Lowest level of an undecomino with hard, free and attractive walls

· · A ·
B C D E
F G H I
J K · ·

In the union of these 11 unit squares, a particle has the energy ∫|∇ψ|² + ∮αψ², so that ∂ψ/∂n + αψ = 0 on the boundary. Here α = −0.5 along the bottom of HI and the left of A; α = 0 (free, or Neumann) along the left of BFJ, the bottom of JK and the right of K; and α = ∞ (hard, ψ = 0) on every other wall. Bound the lowest eigenvalue λ, in the continuum, and decide its sign. Also bound s = ∫ψ² over the walls with α = −0.5, for the normalized ground state.

Bounds are rounded outwards (lower ones down, upper ones up). Gaps and the bounds on s come from the printed numbers.

Along a straight run of squares, the energy per unit probability is at least the lowest level of an interval with the same length and end coefficients.

direction | runs | length | α at the ends | level ≥
along x | A | 1 | −0.5, ∞ | 1.3585
along x | BCDE, FGHI | 4 | 0, ∞ | 0.1542
along x | JK | 2 | 0, 0 | 0
along y | ADH | 3 | −0.5, ∞ | −0.1843
along y | BFJ, CGK | 3 | 0, ∞ | 0.2741
along y | EI | 2 | −0.5, ∞ | 0

No square's two runs are cheaper than D's, so slicing gives λ ≥ −0.0301.

From above, try a piecewise bilinear ψ with these corner values:

 ·  ·  0  0  ·
 0  0  0  0  0
 6  6  5  3  0
11 11 10  6  0
13 13 13  ·  ·

Summed over A to K, ∫|∇ψ|² = (0 + 216 + 184 + 106 + 36 + 150 + 156 + 154 + 144 + 24 + 40)/6 = 605/3 and ∫ψ² = (0 + 432 + 364 + 196 + 36 + 2676 + 2382 + 1372 + 252 + 5196 + 4990)/36 = 4474/9. The integral of ψ² is 232/3 where α = −0.5. So λ ≤ 1467/4474 ≤ 0.3279.

Hersch's method gives each shared edge its own number p, and adds p∫ψ² over that edge to the energy on one side and −p∫ψ² on the other, which changes nothing in total. Each square then separates into intervals with these Robin coefficients at their ends (α at walls), and λ is at least the lowest square's level. The table gives each interval's two coefficients and its ground state, with rounded constants and coordinates measured within the square, and adds up the exact levels, each rounded down.

square | x ends: ground state | y ends: ground state | level ≥
A | (−0.5, ∞): sin(1.17(1−x)) | (−1.328, ∞): sinh(1.03(1−y)) | 1.3585 − 1.0510 = 0.3075
B | (0, 0.07): cos(0.262x) | (−0.919, ∞): sin(0.489(1−y)) | 0.0683 + 0.2390 = 0.3073
C | (−0.07, −0.017): cosh(0.297(1−x) − 0.057) | (−0.865, ∞): sin(0.628(1−y)) | −0.0884 + 0.3942 = 0.3058
D | (0.017, 1.134): cos(0.912x − 0.019) | (−0.833, 1.328): sinh(0.726(1−y) + 0.61) | 0.8318 − 0.5272 = 0.3046
E | (−1.134, ∞): sinh(0.643(1−x)) | (−0.748, ∞): sin(0.848(1−y)) | −0.4130 + 0.7189 = 0.3059
F | (0, 0.034): cos(0.183x) | (−0.308, 0.919): sin(0.521(1−y) + 0.52) | 0.0336 + 0.2716 = 0.3052
G | (−0.034, 0.211): cos(0.400x + 0.085) | (−0.373, 0.865): sin(0.381(1−y) + 0.42) | 0.1602 + 0.1452 = 0.3054
H | (−0.211, 0.855): cos(0.616x + 0.33) | (−0.5, 0.833): sinh(0.274(1−y) + 0.34) | 0.3799 − 0.0752 = 0.3047
I | (−0.855, ∞): sin(0.650(1−x)) | (−0.5, 0.748): sinh(0.341(1−y) + 0.49) | 0.4225 − 0.1165 = 0.3060
J | (0, 0.026): cos(0.161x) | (0, 0.308): cos(0.528y) | 0.0257 + 0.2788 = 0.3045
K | (−0.026, 0): cosh(0.162(1−x)) | (0, 0.373): cos(0.575y) | −0.0263 + 0.3309 = 0.3046

Hence λ ≥ 0.3045, set by J. Subdividing tightens this. Each row below uses the optimal p on its grid for the lower bound, and Rayleigh–Ritz with piecewise biquadratic functions for the upper one. The best trial state's kinetic energy is 0.393. Graded parts grow as 1:3:5:… from both ends.

parts per side | numbers p | functions | lower | upper | gap/kinetic energy | time
1 | 14 | 45 | 0.3049 | 0.3142 | 2.4% | 10 ms
2 equal | 72 | 179 | 0.3078 | 0.3133 | 1.4% | 20 ms
4 graded | 320 | 711 | 0.3101 | 0.3125 | 0.61% | 40 ms
8 graded | 1344 | 2831 | 0.31122 | 0.31213 | 0.23% | 0.1 s
16 graded | 5504 | 11295 | 0.31165 | 0.31201 | 0.092% | 0.9 s

The attraction is too weak to pull λ below zero, which the printed certificate is the first to prove.

If α = −0.5 is changed to β, the old ground state shows that the new level is at most 0.31201 + (β + 0.5)s.

β | lower | upper | hence
−0.75 | 0.25529 | 0.25604 | s ≤ 0.227
−0.55 | 0.30290 | 0.30346 | s ≤ 0.183
−0.45 | 0.31923 | 0.31973 | s ≥ 0.144
−0.25 | 0.34338 | 0.34384 | s ≥ 0.125

The best biquadratic trial state has s = 0.162, with 99.6% along the bottom of HI and 0.4% along the left of A.